Contact forces on a line: energy bounds for AAB, AAC and AABC with masses 1 : 6 : 4

Particles on a continuous line, at zero total momentum, have H = Σpᵢ²/2mᵢ − Σgᵢⱼ δ(xᵢ − xⱼ), with ħ = 1, masses m_A = 1, m_B = 6 and m_C = 4, and couplings g_AA = 3, g_AB = 1, g_AC = 2 and g_BC = 0. Like particles are bosons. Bound the bottom E of the spectrum of AAB, AAC and AABC, and test its stability.

Bounds given as decimals are rounded outwards (lower ones down, upper ones up), and decimal values of ε down. Percentages come from the printed numbers.

Pairs. If the kinetic energy is shared out as Σaᵢⱼpᵢⱼ², with pᵢⱼ conjugate to xᵢ − xⱼ, each attractive pair contributes at least −g²/4a. With μ the reduced mass, the naive a = 1/[2μ(N − 1)], for N particles, drops the pairs' overall motion, and Hall and Post's a = (mᵢ + mⱼ)/(2μΣm) does not. Their optimized version also mixes spectators' momenta into each pᵢⱼ (particles are numbered alphabetically). Percentages are gaps to the best upper bound, relative to its size.
For AAB, the attractive pairs AA and AB get a = (1/2, 7/24) and E ≥ −9/2 + 2 × (−6/7) = −87/14 (59%), or a = (1/4, 49/96) and E ≥ −9 + 2 × (−24/49) = −489/49 (155%). With p₁₂ = (p₁ − p₂)/2 and p₁₃ = (p₁ − p₃)/2, the shares can be a = (0.85185, 0.29629), rounded down, and E ≥ −4.329 (11%).
For AAC, the attractive pairs AA and AC get a = (1/2, 5/16) and E ≥ −9/2 + 2 × (−16/5) = −109/10 (48%), or a = (1/3, 25/48) and E ≥ −27/4 + 2 × (−48/25) ≥ −10.590 (44%). With p₁₂ = (p₁ − p₂)/2 and p₁₃ = (p₁ − p₃)/2 − (1/8)p₂, the shares can be a = (0.69008, 0.39669), rounded down, and E ≥ −8.303 (13%).
For AABC, the attractive pairs AA, AB and AC get a = (1/3, 7/36, 5/24) and E ≥ −27/4 + 2 × (−9/7) + 2 × (−24/5) ≥ −18.922 (95%), or a = (1/6, 49/144, 25/96) and E ≥ −27/2 + 2 × (−36/49) + 2 × (−96/25) ≥ −22.650 (134%). With p₁₂ = (p₁ − p₂)/2, p₁₃ = (p₁ − p₃)/2 + (1/37)p₂ + (1/74)p₄ and p₁₄ = (p₁ − p₄)/2 − (1/8)p₂ − (1/7)p₃, the shares can be a = (0.61541, 0.21700, 0.36799), rounded down, and E ≥ −11.396 (18%).

Orderings. Cut space into the orderings of the particles, and split each contact's g into shares y and y′ for the two orderings that meet there. In one ordering, give the particles numbers u that step up by y from left to right. Completing the squares |∂ᵢΨ + 2mᵢuᵢΨ|², with Σmu shifted to 0, absorbs those shares and leaves the energy ε = −2[Σmu² − (Σmu)²/Σm], so E ≥ min ε. One choice is y = g/2. Another is Barta's, 2mᵢuᵢ = −∂ᵢ ln ψ for ψ = exp(−Σκᵢⱼ|xᵢ − xⱼ|) with κ = μg, and then ε is ψ's local energy. Mirror images are counted together.
For AAB, κ = 3/2 (AA) and 6/7 (AB).
ordering | ε for y = g/2 | 2mu from ψ | its ε
AAB | −111/16 | −33/14, 9/14, 12/7 | −3.230
ABA | −1 | −33/14, 0, 33/14 | −5.557
Halving is limited by AAB, where u = (0, 3/2, 2) and E ≥ −2[105/4 − (27/2)²/8] = −111/16 (78%). Barta's choice is limited by ABA, and gives E ≥ −5.557 (42%).
For AAC, κ = 3/2 (AA) and 8/5 (AC).
ordering | ε for y = g/2 | 2mu from ψ | its ε
AAC | −125/12 | −31/10, −1/10, 16/5 | −6.090
ACA | −4 | −31/10, 0, 31/10 | −9.610
Halving is limited by AAC, where u = (0, 3/2, 5/2) and E ≥ −2[109/4 − (23/2)²/6] = −125/12 (42%). Barta's choice is limited by ACA, and gives E ≥ −9.610 (31%).
For AABC, κ = 3/2 (AA), 6/7 (AB), 8/5 (AC) and 0 (BC).
ordering | ε for y = g/2 | 2mu from ψ | its ε
AABC | −179/24 | −277/70, −67/70, 12/7, 16/5 | −9.813
AACB | −299/24 | −277/70, −67/70, 16/5, 12/7 | −9.813
ABAC | −13 | −277/70, 0, 53/70, 16/5 | −9.397
ABCA | −59/24 | −277/70, 0, 0, 277/70 | −15.659
ACAB | −35/2 | −277/70, 0, 157/70, 12/7 | −10.590
BAAC | −1091/24 | −12/7, −157/70, 53/70, 16/5 | −4.327
Halving is limited by BAAC, where u = (0, 1/2, 2, 3) and E ≥ −2[161/4 − (29/2)²/12] = −1091/24 (369%). Barta's choice is limited by ABCA, and gives E ≥ −15.659 (62%).

Best shares. Maximizing min ε, with y + y′ ≥ g at each contact, is a convex problem, whose solution is rounded here. The last column compares its multipliers with the orderings' probabilities in the best one-term trial state, each rounded so that they add up to 1. For AAB:
ordering | y | ε | probability
AAB | 1.5, 0.01 | −3.983 | 0.637 / 0.706
ABA | 0.99, 0.99 | −3.921 | 0.363 / 0.294
So E ≥ −3.983, and with six decimals in y, E ≥ −3.961 (1.4%, 0.05 s).
For AAC:
ordering | y | ε | probability
AAC | 1.5, 0.64 | −7.403 | 0.595 / 0.632
ACA | 1.36, 1.36 | −7.399 | 0.405 / 0.368
So E ≥ −7.403, and with six decimals in y, E ≥ −7.401 (0.79%, 0.01 s).
For AABC:
ordering | y | ε | probability
AABC | 1.5, 0.68, 0.19 | −9.984 | 0.149 / 0.134
AACB | 1.5, 0.87, −0.19 | −9.984 | 0.203 / 0.196
ABAC | 1.7, 0.32, 0.42 | −9.950 | 0.142 / 0.137
ABCA | 1.58, 0, 1.58 | −9.986 | 0.219 / 0.163
ACAB | 1.59, 1.13, −0.58 | −9.896 | 0.183 / 0.201
BAAC | −0.7, 1.5, 0.41 | −9.906 | 0.104 / 0.169
So E ≥ −9.986, and with six decimals in y, E ≥ −9.955 (2.8%, 0.03 s).

Upper bounds. The state exp(−Σ c × gap between neighbours) is continuous if each rate c depends only on the two groups that the gap separates, and an ordering then has weight Π1/c, as does its mirror image.
For AAB, ψ has c = 33/14 (A|AB) and 12/7 (B|AA), and the weighted mean of its unrounded ε gives E ≤ −77/20. Rates (2.4, 2) give −3.887, and a sum of six such terms gives −3.907 (0.2 s).
For AAC, ψ has c = 31/10 (A|AC) and 16/5 (C|AA), and the weighted mean of its unrounded ε gives E ≤ −7.288. Rates (3, 3.5) give −7.322, and a sum of six such terms gives −7.343 (0.4 s).
For AABC, ψ has c = 277/70 (A|ABC), 12/7 (B|AAC), 16/5 (C|AAB), 172/35 (AA|BC) and 277/70 (AB|AC), and the weighted mean of its unrounded ε gives E ≤ −8.980. Rates (3.7, 3, 4.4, 5, 4.9) give −9.545, and a sum of six such terms gives −9.683 (1.9 s).

Result. The same method bounds the fragments, whose energies are the break-up thresholds. For AAB, −3.961 ≤ E ≤ −3.907. The thresholds obey E(AA) ≥ −9/4 and E(AB) ≥ −3/7, so AAB is stable by at least 1.6. For AAC, −7.401 ≤ E ≤ −7.343. The thresholds obey E(AA) ≥ −9/4 and E(AC) ≥ −8/5, so AAC is stable by at least 5.0. For AABC, −9.955 ≤ E ≤ −9.683. The thresholds obey E(AAC) ≥ −7.401, E(AAB) ≥ −3.961, E(ABC) ≥ −2.457 and E(BC) + E(AA) ≥ −2.250, and the rest are no lower than the last, so AABC is stable by at least 2.2.